Ground-state bootstrap of a soft mode with three components

On the whole of ℝ³, with ħ = 1, H = ½(p_x² + p_y² + p_z²) + V and
  V = 0.5(x² + y² + z²) − 0.25(x² + y² + z²)² − 3(x²y² + x²z² + y²z²) + 0.5(x² + y² + z²)³ − 0.25x².
Bound the ground energy E₀ on both sides.

Bounds, including derived ones, are rounded outwards (lower ones down, upper ones up). Widths, growth factors and percentages come from the printed numbers, and keep two significant digits.

Expanded, V = 0.5x⁶ + 1.5x⁴y² + 1.5x⁴z² + 1.5x²y⁴ + 3x²y²z² + 1.5x²z⁴ + 0.5y⁶ + 1.5y⁴z² + 1.5y²z⁴ + 0.5z⁶ − 0.25x⁴ − 3.5x²y² − 3.5x²z² − 0.25y⁴ − 3.5y²z² − 0.25z⁴ + 0.25x² + 0.5y² + 0.5z². The ground state is invariant under z → −z, y → −y, x → −x and (y, z) → (z, y). The partial derivatives of V are
  V_x = 3x⁵ + 6x³y² + 6x³z² + 3xy⁴ + 6xy²z² + 3xz⁴ − x³ − 7xy² − 7xz² + 0.5x
  V_y = 3x⁴y + 6x²y³ + 6x²yz² + 3y⁵ + 6y³z² + 3yz⁴ − 7x²y − y³ − 7yz² + y
  V_z = 3x⁴z + 6x²y²z + 6x²z³ + 3y⁴z + 6y²z³ + 3z⁵ − 7x²z − 7y²z − z³ + z
Stationarity, ⟨[H, O]⟩ = 0, gives
  O = xp_x: ⟨p_x²⟩ = 3⟨x⁶⟩ + 6⟨x⁴y²⟩ + 6⟨x⁴z²⟩ + 3⟨x²y⁴⟩ + 6⟨x²y²z²⟩ + 3⟨x²z⁴⟩ − ⟨x⁴⟩ − 7⟨x²y²⟩ − 7⟨x²z²⟩ + 0.5⟨x²⟩
  O = yp_y: ⟨p_y²⟩ = 3⟨x⁴y²⟩ + 6⟨x²y⁴⟩ + 6⟨x²y²z²⟩ + 3⟨y⁶⟩ + 6⟨y⁴z²⟩ + 3⟨y²z⁴⟩ − 7⟨x²y²⟩ − ⟨y⁴⟩ − 7⟨y²z²⟩ + ⟨y²⟩
So E₀ = ⟨ε⟩, with ε = 2x⁶ + 6x⁴y² + 6x⁴z² + 6x²y⁴ + 12x²y²z² + 6x²z⁴ + 2y⁶ + 6y⁴z² + 6y²z⁴ + 2z⁶ − 0.75x⁴ − 10.5x²y² − 10.5x²z² − 0.75y⁴ − 10.5y²z² − 0.75z⁴ + 0.5x² + y² + z².

Every state has ⟨O†O⟩ ≥ 0, and the ground state also has ⟨O†[H, O]⟩ ≥ 0, as O cannot lower its energy. For O = ∂_x + W, with a polynomial W, these are ⟨P⟩ ≥ 0 and ⟨N⟩ ≥ 0, where
  P = xV_x + W² − W_x, N = ½V_xx − 2WV_x + 0.5|∇W|², and likewise in the other variables.

From below:
  O = ∂_x + 0.7x + 0.8x³: P₁ = 3.64x⁶ + 6x⁴y² + 6x⁴z² + 3x²y⁴ + 6x²y²z² + 3x²z⁴ + 0.12x⁴ − 7x²y² − 7x²z² − 1.41x² − 0.7
  O = ∂_y + y − 0.2x²y + 0.7y³: P₂ = 3.04x⁴y² + 5.72x²y⁴ + 6x²y²z² + 3.49y⁶ + 6y⁴z² + 3y²z⁴ − 7.4x²y² + 0.4y⁴ − 7y²z² + 0.2x² − 0.1y² − 1
  O = ∂_z + z − 0.2x²z + 0.7z³: P₃ = 3.04x⁴z² + 6x²y²z² + 5.72x²z⁴ + 3y⁴z² + 6y²z⁴ + 3.49z⁶ − 7.4x²z² − 7y²z² + 0.4z⁴ + 0.2x² − 0.1z² − 1
  ε − 0.5P₁ − 0.5P₂ − 0.5P₃ = 0.18x⁶ + 1.48x⁴y² + 1.48x⁴z² + 1.64x²y⁴ + 3x²y²z² + 1.64x²z⁴ + 0.255y⁶ + 1.5y⁴z² + 1.5y²z⁴ + 0.255z⁶ − 0.81x⁴ − 3.3x²y² − 3.3x²z² − 0.95y⁴ − 3.5y²z² − 0.95z⁴ + 1.005x² + 1.05y² + 1.05z² + 1.35
This equals 1.3 + Σ vᵀGv, where the positive pivots of G's Gaussian elimination show that it is a sum of squares:
  v = (y², 1), G = [0.1274, −0.0755; −0.0755, 0.05], pivots ≈ 0.13, 0.0053
  v = (xz², xy², x³, x), G = [0.8816, 0.2581, 0.30085, −0.7692; 0.2581, 0.7984, 0.2863, −0.7133; 0.30085, 0.2863, 0.18, −0.405; −0.7692, −0.7133, −0.405, 1.005], pivots ≈ 0.88, 0.72, 0.023, 0.0010
  v = (yz², y³, x²y, y), G = [0.8382, 0.4148, 0.639, −0.9551; 0.4148, 0.255, 0.4208, −0.5387; 0.639, 0.4208, 0.9074, −0.9367; −0.9551, −0.5387, −0.9367, 1.201], pivots ≈ 0.84, 0.050, 0.20, 7.3×10⁻⁴
  v = (z³, y²z, x²z, z), G = [0.255, 0.3309, 0.3792, −0.475; 0.3309, 0.6704, 0.6029, −0.7949; 0.3792, 0.6029, 0.8783, −0.8808; −0.475, −0.7949, −0.8808, 1.05], pivots ≈ 0.26, 0.24, 0.26, 5.9×10⁻⁴
Hence E₀ ≥ 1.3.

From above:
  O = ∂_x + 4.2x: N₄ = −25.2x⁶ − 50.4x⁴y² − 50.4x⁴z² − 25.2x²y⁴ − 50.4x²y²z² − 25.2x²z⁴ + 15.9x⁴ + 67.8x²y² + 67.8x²z² + 1.5y⁴ + 3y²z² + 1.5z⁴ − 5.7x² − 3.5y² − 3.5z² + 9.07
  O = ∂_y + 4.2y: N₅ = −25.2x⁴y² − 50.4x²y⁴ − 50.4x²y²z² − 25.2y⁶ − 50.4y⁴z² − 25.2y²z⁴ + 1.5x⁴ + 67.8x²y² + 3x²z² + 15.9y⁴ + 67.8y²z² + 1.5z⁴ − 3.5x² − 9.9y² − 3.5z² + 9.32
  O = ∂_z + 4.2z: N₆ = −25.2x⁴z² − 50.4x²y²z² − 50.4x²z⁴ − 25.2y⁴z² − 50.4y²z⁴ − 25.2z⁶ + 1.5x⁴ + 3x²y² + 67.8x²z² + 1.5y⁴ + 67.8y²z² + 15.9z⁴ − 3.5x² − 3.5y² − 9.9z² + 9.32
  −ε − 0.09N₄ − 0.09N₅ − 0.09N₆ = 0.268x⁶ + 0.804x⁴y² + 0.804x⁴z² + 0.804x²y⁴ + 1.608x²y²z² + 0.804x²z⁴ + 0.268y⁶ + 0.804y⁴z² + 0.804y²z⁴ + 0.268z⁶ − 0.951x⁴ − 1.974x²y² − 1.974x²z² − 0.951y⁴ − 1.974y²z² − 0.951z⁴ + 0.643x² + 0.521y² + 0.521z² − 2.4939
This equals −3.24 + Σ vᵀGv:
  v = (z², y², x², 1), G = [0.169, 0.153, 0.153, −0.3395; 0.153, 0.169, 0.153, −0.3395; 0.153, 0.153, 0.169, −0.3285; −0.3395, −0.3395, −0.3285, 0.7461], pivots ≈ 0.17, 0.030, 0.024, 0.029
  v = (xz², xy², x³, x), G = [0.324, 0.284, 0.257, −0.61; 0.284, 0.324, 0.257, −0.61; 0.257, 0.257, 0.268, −0.56; −0.61, −0.61, −0.56, 1.3], pivots ≈ 0.32, 0.075, 0.051, 0.037
  v = (yz², y³, x²y, y), G = [0.284, 0.262, 0.26, −0.57; 0.262, 0.268, 0.24, −0.56; 0.26, 0.24, 0.29, −0.53; −0.57, −0.56, −0.53, 1.2], pivots ≈ 0.28, 0.026, 0.052, 0.010
  v = (z³, y²z, x²z, z), G = [0.268, 0.26, 0.24, −0.56; 0.26, 0.28, 0.26, −0.57; 0.24, 0.26, 0.29, −0.53; −0.56, −0.57, −0.53, 1.2], pivots ≈ 0.27, 0.028, 0.048, 0.0040
Hence E₀ ≤ 3.24.

Give weight 1 to x, y and z and weight 3 to each momentum. Both conditions, for all O up to a total weight, and stationarity, for products of two such O, form a semidefinite program in the moments. Its least and greatest ⟨H⟩ bound E₀, and its duals are checked exactly. The width between the bounds is relative to the zero-point energy, E₀ − min V ≈ 2.17.

constraints | free moments | lower | upper | width | seconds
⟨V⟩ with position moments only | 12 | −0.5074 | none | — | 0.05
weight 3, without ⟨O†[H, O]⟩ ≥ 0 | 12 | 1.36 | none | — | 0.1
weight 3 (23 operators) | 16 | 1.36 | 2.91 | 0.71 | 0.2
weight 4 (47 operators) | 34 | 1.53 | 1.91 | 0.18 | 0.3
weight 5 (86 operators) | 59 | 1.6555 | 1.696 | 0.019 | 0.9
weight 6 (150 operators) | 93 | 1.66226 | 1.6649 | 0.0012 | 2
weight 7 (249 operators) | 145 | 1.6628650 | 1.662881 | 7.4×10⁻⁶ | 10
weight 8 (393 operators) | 217 | 1.66286930 | 1.66286962 | 1.5×10⁻⁷ | 54

Trial states give E₀ ≤ 1.677 (Hartree product) and E₀ ≤ 1.66286980 (24 oscillator states a variable). The bootstrap's upper bound passes the first at weight 6.

With constraints left out at weight 6, each bound's distance from the opposite end of the best interval, [1.66286930, 1.66286962], grows by the factor in brackets:

restriction | lower | upper
no O above weight 3 mixes variables | 1.46 (×330) | 2.59 (×460)
no O above weight 3 mixes three variables | 1.6616 (×2.1) | 1.676 (×6.5)
⟨O†O⟩ only without momenta | 1.24 (×690) | 2.04 (×190)
⟨O†[H, O]⟩ ≥ 0 only to weight 5, stationarity kept | 1.6568 (×10) | 1.6700 (×3.5)
⟨O†O⟩ only to weight 5 | 1.6609 (×3.2) | 1.676 (×6.5)

The same constraints bound other means. The further columns are uncertified.

mean of | certified at weight 6 | a loose optimum at weight 3, without ⟨O†[H, O]⟩ ≥ 0 | Hartree product state
x² | [0.3162, 0.3179] | 0.36 | 0.31
y² | [0.2982, 0.2994] | 0.34 | 0.29
x²y² | [0.09006, 0.09098] | 0.15 | 0.092
y²z² | [0.08515, 0.08598] | 0.14 | 0.087
x⁴ | [0.2497, 0.2511] | 0.29 | 0.24
p_x² | [0.8661, 0.8684] | 0.80 | 0.88

O = x − 0.13x³ − 0.03xy² − 0.03xz² has zero mean, ⟨O[H, O]⟩ ≤ 0.3805 and ⟨O²⟩ ≥ 0.2464, so E₁ − E₀ ≤ 1.545 (diagonalization gives 1.537). The variance of x is at least 0.316, so the dipole sum rule makes its polarizability at least 4 × 0.316² ≥ 0.399. A Gaussian with variances 0.27, 0.26 and 0.26 gives E₀ ≤ 1.827, above the best upper bound by 7.6% of the zero-point energy.